The Neumann gap of a hexomino

A · ·
B C D
E · F

With ∂ψ/∂n = 0 on the boundary of these 6 unit squares, the continuum −∇² has λ₁ = 0. Bound λ₂. Refine the bounds with high-order elements.

Bounds are rounded outwards (lower ones down, upper ones up). Widths come from the printed bounds.

Let m be the mean of ψ on a square. Over adjacent pairs, Σ(m − m′)² ≤ ∫|∇ψ|², and the variance within the squares is at most ∫|∇ψ|²/π². Adding the variances between and within them gives 1/λ₂ ≤ 1/a + 1/π², where a is the gap of the squares' graph Laplacian.

The graph is a tree. Join every pair of squares by its path. By Cauchy–Schwarz, 6/a is at most the largest total length of the paths through one link.

link | smaller side | sizes | each side's summed distances to it | total length
BC | ABE | 3, 3 | 2, 3 | 3×3 + 3×2 + 3×3 = 24
CD | DF | 2, 4 | 1, 5 | 2×4 + 4×1 + 2×5 = 22
DF | F | 1, 5 | 0, 9 | 5 + 9 = 14
AB | A | 1, 5 | 0, 7 | 5 + 7 = 12
BE | E | 1, 5 | 0, 7 | 5 + 7 = 12

So a ≥ 1/4 and λ₂ ≥ 0.243. The Laplacian has the diagonal (1, 3, 2, 2, 1, 1). With 0.324 taken off it, the pivots are 0.676, 1.20, 0.840, 0.486, −3.02, 0.0023. Only E's is negative, so a > 0.324 and λ₂ ≥ 0.313. From above, try a bilinear ψ with these corner values:

−12 −13   ·   ·
−12  −7   8  15
−12  −7  12  17
−12 −13  20  19

Summed from A to F, ∫|∇ψ|² = (114 + 150 + 1774 + 274 + 114 + 210)/6 = 1318/3, ∫ψ² = (4404 + 3324 + 964 + 6220 + 4404 + 10500)/36 = 7454/9 and ∫ψ = 0. Without its mean, ψ gives λ₂ ≤ 0.531. On triangles of diameter h, Crouzeix–Raviart elements with Liu's correction, and conforming linear ones, give these lower and upper bounds:

h | edges | lower | upper | width/upper | time
1 | 43 | 0.379 | 0.533 | 29% | 7 ms
1/2 | 158 | 0.414 | 0.474 | 13% | 20 ms
1/4 | 604 | 0.430 | 0.453 | 5.1% | 30 ms
1/8 | 2360 | 0.4366 | 0.4454 | 2.0% | 0.1 s (also bounding λ₃ to λ₆)

The finest mesh also proves λ₃ ≥ ρ = 1.19. For a normalized trial state u of energy Λ < ρ and a field σ with div σ = −Λu and σ·n = 0 on the walls, let η² = ∫|σ − ∇u|². Lehmann–Goerisch gives 1/λ₂ ≤ 1/Λ + ρη²/(Λ²(ρ − Λ)).

degree | triangles | η² | lower | upper Λ | width/upper | time
2 | 24 | 0.017 | 0.427 | 0.453 | 5.7% | 8 ms
3 | 96, graded | 0.00022 | 0.44061 | 0.440964 | 0.080% | 30 ms
4 | 168, graded | 6.13×10⁻⁶ | 0.4407995 | 0.44080932 | 0.0022% | 50 ms